Choosing moments to bound the energy of [12]annulene in the Hubbard model

The molecule is C₁₂H₁₂, with the SMILES C1=CC=CC=CC=CC=CC=C1. Its 12 carbons, numbered in that order, have one π orbital each, and the 12 bonds are 1–2–…–12 and 1–12. The Hamiltonian is H = −t Σ hᵢⱼ + U Σ nᵢ↑nᵢ↓, where hᵢⱼ = Σσ (c†ᵢσ cⱼσ + h.c.) hops along a bond. Here t = 1 and U = 1, so energies are in units of t.

E₀ is the lowest energy of this finite lattice model with 12 π electrons. Which of 10 families of constraints raise a lower bound on it most cheaply?

Bounds are rounded outwards (lower ones down, upper ones up), and in the table of candidates, shares between 1.5% and 2% are rounded down. Unless stated otherwise, gaps and percentages come from the printed numbers.

The Hückel levels are ±2, ±1.732 (twice), ±1 (twice) and 0 (twice), so 12 free electrons leave an open shell, with two in the two orbitals at 0, at a total of −14.93. With the interaction, the best determinant found, which breaks spin symmetry with |n↑ − n↓| up to 0.24, gives E₀ ≤ −12.0479, and a Lanczos vector of spin 0 over 853,776 determinants gives E₀ ≤ −12.2492. Their difference, 0.2013, serves as the correlation energy.

A ground state makes the matrix ⟨A†B⟩ positive semidefinite for A, B in any list of operators, and has ⟨A†(Σnᵢ − 12)⟩ = 0, so the least ⟨H⟩ under these conditions is a lower bound. The first list has 1, cᵢσ, nᵢ, nᵢ↑nᵢ↓, cᵢ↑cᵢ↓, the spins Sᵢ and their adjoints. Averaging over spin rotations, particle–hole conjugation and the 24 permutations of the atoms that preserve H leaves 28 unknown moments, and the bound is −14.9283, which up to rounding is no better than dropping the interaction. No state has the optimal moments found. They make atom 1 empty, single and double with probabilities p₀ = 0.000, p₁ = 1.000 and p₂ = 0.000, for which Cauchy–Schwarz limits √(⟨h₁₂⟩² + ⟨h₁,₁₂⟩²) to √(8p₁)(√p₀ + √p₂) = 0.00, yet they have √(1.244² + 1.244²) = 1.76.

At atom 1 the equations of motion are
  [c₁↑, H] = −c₂↑ − c₁₂↑ + n₁↓c₁↑,
  [n₁↓c₁↑, H] = n₁↓c₁↑ − (n₁↓c₂↑ − S⁻₁c₂↓ + c†₂↓c₁↑c₁↓) − (n₁↓c₁₂↑ − S⁻₁c₁₂↓ + c†₁₂↓c₁↑c₁↓).
They suggest some of these 10 candidates, each taken together with adjoints, spin-rotated images and i ↔ j:
- Hubbard operators: nᵢ↓cᵢ↑ on the 12 atoms
- hops: Σσ c†ᵢσ cⱼσ on the 12 bonds
- triplet pairs: cᵢ↑cⱼ↑ on the 12 bonds
- spin-dressed electrons: Sᶻᵢcⱼ↑ + S⁻ᵢcⱼ↓ on the 12 bonds
- charge-dressed electrons: nᵢcⱼ↑ on the 12 bonds
- spin twists: Sᵢ×Sⱼ on the 12 bonds
- distant spin dressings: Sᶻᵢcₖ↑ + S⁻ᵢcₖ↓ on the 12 pairs i, k two bonds apart
- three-site density matrices: ρ ⪰ 0 on the 12 connected triples
- four-site density matrices: ρ ⪰ 0 on the 12 connected sets of four
- stationarity conditions: ⟨[H, A†B]⟩ = 0, true of any eigenstate, for A and B of the form cᵢ↑ or nᵢ↓cᵢ↑

Each round tries every candidate left. The table gives the share of the remaining gap that it closes, and in brackets the moments that it adds. Of those that close at least 2% and a third of the round's largest share, the best per added moment is kept. A row ends when its family is kept. Nothing tried in round 6 reaches 2%, so we stop there. Figures for sets whose bounds aren't printed use unrounded values.

candidate | round 1 | round 2 | round 3 | round 4 | round 5 | round 6
Hubbard operators | 85% (6)
hops | 36% (17) | 0% (17) | 0% (17) | 0% (16) | 0% (11) | 0.2% (11)
triplet pairs | 0% (6) | 0% (6) | 0% (6) | 0% (6) | 0% (4) | 0% (4)
spin-dressed electrons | 0% (14) | 55% (18)
charge-dressed electrons | 44% (14) | 6% (18) | 1.5% (27) | 4% (35) | 17% (26)
spin twists | 0% (6) | 0% (6) | 0% (6) | 1% (6) | 1.8% (4) | 0.1% (4)
distant spin dressings | 0% (14) | 41% (19) | 5% (29)
three-site density matrices | 59% (24) | 4% (22) | 3% (19) | 0% (18) | 0% (0) | 0% (0)
four-site density matrices | 84% (247) | 40% (244) | 8% (237) | 16% (229)
stationarity conditions | 0% (3) | 0% (3) | 0% (3) | 0% (3) | 0.1% (2) | 0.1% (2)

round | added | moments | largest block | seconds for the kept set | E₀ ≥ | gap/correlation energy
1 | Hubbard operators | 34 | 6 | 0.1 | −12.6543 | 201%
2 | spin-dressed electrons | 52 | 12 | 0.09 | −12.4328 | 91%
3 | distant spin dressings | 81 | 18 | 0.2 | −12.4245 | 87%
4 | four-site density matrices | 310 | 20 | 1.4 | −12.3956 | 73%
5 | charge-dressed electrons | 336 | 24 | 1.5 | −12.3709 | 60%

The spin-dressed electrons work together with the Hubbard operators: they raise the bound by under 0.001 in round 1, but by 0.2215 in round 2. Once the Hubbard operators are in, the gain from four-site density matrices falls from 2.248 to 0.162. Leaving one family out of the final set multiplies its gap by 1.08 (Hubbard operators), 1.49 (spin-dressed electrons), 1.18 (distant spin dressings), 1.38 (four-site density matrices) and 1.20 (charge-dressed electrons).

Here are some uncertified moments of the optima found, beside the symmetry-averaged trial state's. Spin correlations are left out where the energy needn't fix them yet.

moment | round 1 | round 2 | round 5 | trial state
⟨n₁↑n₁↓⟩ | 0.171 | 0.189 | 0.194 | 0.203
⟨h₁₂⟩ | 1.226 | 1.226 | 1.225 | 1.224
⟨S₁·S₂⟩ | – | −0.242 | −0.224 | −0.206

The mean occupations per one-electron orbital, each rounded on its own, are:

level | round 1 | round 2 | round 5 | trial state
−2.000 | 1.992 | 1.987 | 1.985 | 1.988
−1.732 | 1.990 | 1.986 | 1.985 | 1.986
−1.000 | 1.970 | 1.981 | 1.983 | 1.977
0.000 | 1.000 | 1.000 | 1.000 | 1.000
1.000 | 0.030 | 0.019 | 0.017 | 0.023
1.732 | 0.010 | 0.014 | 0.015 | 0.014
2.000 | 0.008 | 0.013 | 0.015 | 0.012

With the multipliers checked in interval arithmetic, the families kept give −12.3709 ≤ E₀ ≤ −12.2492. For other values of U, here is the bracket with the first list and Hubbard operators, and the share of it that one more family closes.

U | 2 | 4 | 8 | 16
E₀ ≤ | −10.041 | −6.920 | −3.962 | −2.065
E₀ ≥ | −10.807 | −8.129 | −5.185 | −2.873
hops | 0% | 0% | 0% | 0%
triplet pairs | 0% | 0% | 0% | 0%
spin-dressed electrons | 55% | 51% | 52% | 54%
charge-dressed electrons | 10% | 16% | 18% | 15%
spin twists | 0% | 0% | 0% | 0%
distant spin dressings | 35% | 28% | 20% | 10%
three-site density matrices | 9% | 20% | 41% | 60%
four-site density matrices | 46% | 58% | 72% | 79%
stationarity conditions | 0% | 0% | 0% | 0%